Choosing moments to bound the energy of a triangular prism in the Hubbard model

The six sites have one orbital each, and the nine bonds are 1–2–3, 4–5–6, 1–3, 1–4, 2–5, 3–6 and 4–6. The Hamiltonian is H = −t Σ hᵢⱼ + U Σ nᵢ↑nᵢ↓, where hᵢⱼ = Σσ (c†ᵢσ cⱼσ + h.c.) hops along a bond. Here t = 1 and U = 2, so energies are in units of t.

E₀ is the lowest energy of this finite lattice model with seven electrons. Which of 11 families of constraints raise a lower bound on it most?

Bounds are rounded outwards (lower ones down, upper ones up), and in the table of candidates, shares between 1.5% and 2% are rounded down. Unless stated otherwise, gaps and percentages come from the printed numbers.

The one-electron levels are −3, −1, 0 (twice) and 2 (twice), so seven free electrons leave an open shell, with three in the two orbitals at 0, at a total of −8.00. With the interaction, the best determinant found gives E₀ ≤ −4.02181, and a Lanczos vector of spin 1/2 over 300 determinants gives E₀ ≤ −4.30047. Their difference, 0.27866, serves as the correlation energy.

A ground state chosen with total Sᶻ = ½ makes the matrix ⟨A†B⟩ positive semidefinite for A, B in any list of operators, and has ⟨A†(Σnᵢ − 7)⟩ = ⟨A†(Sᶻ − ½)⟩ = 0, so the least ⟨H⟩ under these conditions is a lower bound. The first list has 1, cᵢσ, nᵢ, nᵢ↑nᵢ↓, cᵢ↑cᵢ↓, the spins Sᵢ and their adjoints. Averaging over the 12 permutations of the sites that preserve H leaves 33 unknown moments, and the bound is −6.00001. No state has the optimal moments found. They make site 1 empty, single and double with probabilities p₀ = 0.000, p₁ = 0.833 and p₂ = 0.167, for which Cauchy–Schwarz limits √(⟨h₁₂⟩² + ⟨h₁₃⟩² + ⟨h₁₄⟩²) to √(8p₁)(√p₀ + √p₂) = 1.05, yet they have √(0.833² + 0.833² + 1.000²) = 1.55.

At site 1 the equations of motion are
  [c₁↑, H] = −c₂↑ − c₃↑ − c₄↑ + 2n₁↓c₁↑,
  [n₁↓c₁↑, H] = 2n₁↓c₁↑ − (n₁↓c₂↑ − S⁻₁c₂↓ + c†₂↓c₁↑c₁↓) − (n₁↓c₃↑ − S⁻₁c₃↓ + c†₃↓c₁↑c₁↓) − (n₁↓c₄↑ − S⁻₁c₄↓ + c†₄↓c₁↑c₁↓).
They suggest some of these 11 candidates, each taken together with adjoints, spin-rotated images and i ↔ j:
- Hubbard operators: nᵢ↓cᵢ↑ on the 6 sites
- hops: Σσ c†ᵢσ cⱼσ on the 9 bonds
- singlet pairs: cᵢ↑cⱼ↓ − cᵢ↓cⱼ↑ on the 9 bonds
- spin-dressed electrons: Sᶻᵢcⱼ↑ + S⁻ᵢcⱼ↓ on the 9 bonds
- charge-dressed electrons: nᵢcⱼ↑ on the 9 bonds
- pair-dressed holes: c†ⱼ↓cᵢ↑cᵢ↓ on the 9 bonds
- electron triples: cᵢ↑cᵢ↓cⱼ↑ on the 9 bonds
- exchange operators: Sᵢ·Sⱼ on the 9 bonds
- distant spin dressings: Sᶻᵢcₖ↑ + S⁻ᵢcₖ↓ on the 6 pairs i, k two bonds apart
- distant hops: c†ᵢσ cₖσ′ on the 6 pairs i, k two bonds apart
- two-site density matrices: ρ ⪰ 0 on the 9 bonds

Each round tries every candidate left. The table gives the share of the remaining gap that it closes, and the best is kept. A row ends when its family is kept. We stop after six rounds. Figures for sets whose bounds aren't printed use unrounded values.

candidate | round 1 | round 2 | round 3 | round 4 | round 5 | round 6
Hubbard operators | 73%
hops | 10% | 0% | 3% | 3% | 22% | 1.7%
singlet pairs | 15% | 0% | 0% | 0% | 24% | 4%
spin-dressed electrons | 0% | 58%
charge-dressed electrons | 24% | 21% | 29% | 24% | 50%
pair-dressed holes | 26% | 20% | 22% | 25%
electron triples | 0% | 0% | 0.1% | <0.1% | 33% | 1.5%
exchange operators | 0% | 0% | 0% | 1.9% | 3% | 1.5%
distant spin dressings | 0% | 24% | 44%
distant hops | 0% | 0% | 0.3% | 0.2% | 10% | 1%
two-site density matrices | 39% | 13% | 4% | 4% | 20% | 0.1%

round | added | moments | largest block | seconds for the kept set | E₀ ≥ | gap/correlation energy
1 | Hubbard operators | 45 | 6 | 0.08 | −4.76346 | 166%
2 | spin-dressed electrons | 101 | 9 | 0.1 | −4.49317 | 69%
3 | distant spin dressings | 155 | 12 | 0.2 | −4.40932 | 39%
4 | pair-dressed holes | 242 | 17 | 0.4 | −4.38240 | 29%
5 | charge-dressed electrons | 345 | 22 | 0.8 | −4.34145 | 15%
6 | singlet pairs | 350 | 22 | 0.8 | −4.33972 | 14%

The spin-dressed electrons work together with the Hubbard operators: they raise the bound by under 0.001 in round 1, but by 0.27029 in round 2. Once the Hubbard operators are in, the gain from two-site density matrices falls from 0.667 to 0.061. Leaving one family out of the final set multiplies its gap by 3.6 (Hubbard operators), 4.2 (spin-dressed electrons), 2.00 (distant spin dressings), 2.1 (pair-dressed holes), 1.59 (charge-dressed electrons) and 1.04 (singlet pairs).

Here are some uncertified moments of the optima found, beside the symmetry-averaged trial state's. Spin correlations are left out where the energy needn't fix them yet.

moment | round 1 | round 2 | round 6 | trial state
⟨n₁↑n₁↓⟩ | 0.235 | 0.261 | 0.275 | 0.284
⟨h₁₂⟩ | 0.826 | 0.793 | 0.796 | 0.804
⟨h₁₄⟩ | 0.877 | 0.956 | 0.955 | 0.961
⟨S₁·S₂⟩ | – | −0.083 | −0.082 | −0.080
⟨S₁·S₄⟩ | – | −0.117 | −0.121 | −0.116

The mean occupations per one-electron orbital, each rounded on its own, are:

level | round 1 | round 2 | round 6 | trial state
−3.000 | 2.000 | 1.993 | 1.984 | 1.981
−1.000 | 1.985 | 1.927 | 1.942 | 1.960
0.000 | 1.407 | 1.471 | 1.474 | 1.480
2.000 | 0.100 | 0.069 | 0.063 | 0.050

With the multipliers checked in interval arithmetic, the families kept give −4.33972 ≤ E₀ ≤ −4.30047. For other values of U, here is the bracket with the first list and Hubbard operators, and the share of it that one more family closes.

U | −8 | −2 | 1 | 4 | 8 | 16
E₀ ≤ | −27.964 | −12.297 | −6.075 | −1.164 | 3.989 | 12.740
E₀ ≥ | −29.408 | −12.762 | −6.237 | −2.125 | 2.534 | 11.029
hops | 0% | 0% | 0% | 0% | 0% | 0%
singlet pairs | 0% | 0% | 0% | 0% | 0% | 0.4%
spin-dressed electrons | 11% | 27% | 59% | 55% | 54% | 54%
charge-dressed electrons | 28% | 40% | 21% | 18% | 20% | 28%
pair-dressed holes | 23% | 39% | 36% | 10% | 6% | 3%
electron triples | 0% | 0% | 0% | 0% | 0% | 0%
exchange operators | 0% | 0% | 0% | 0% | 0% | 0%
distant spin dressings | 3% | 8% | 28% | 20% | 20% | 17%
distant hops | 0% | 0% | 0% | 0% | 0% | 0%
two-site density matrices | 12% | 17% | 5% | 21% | 28% | 40%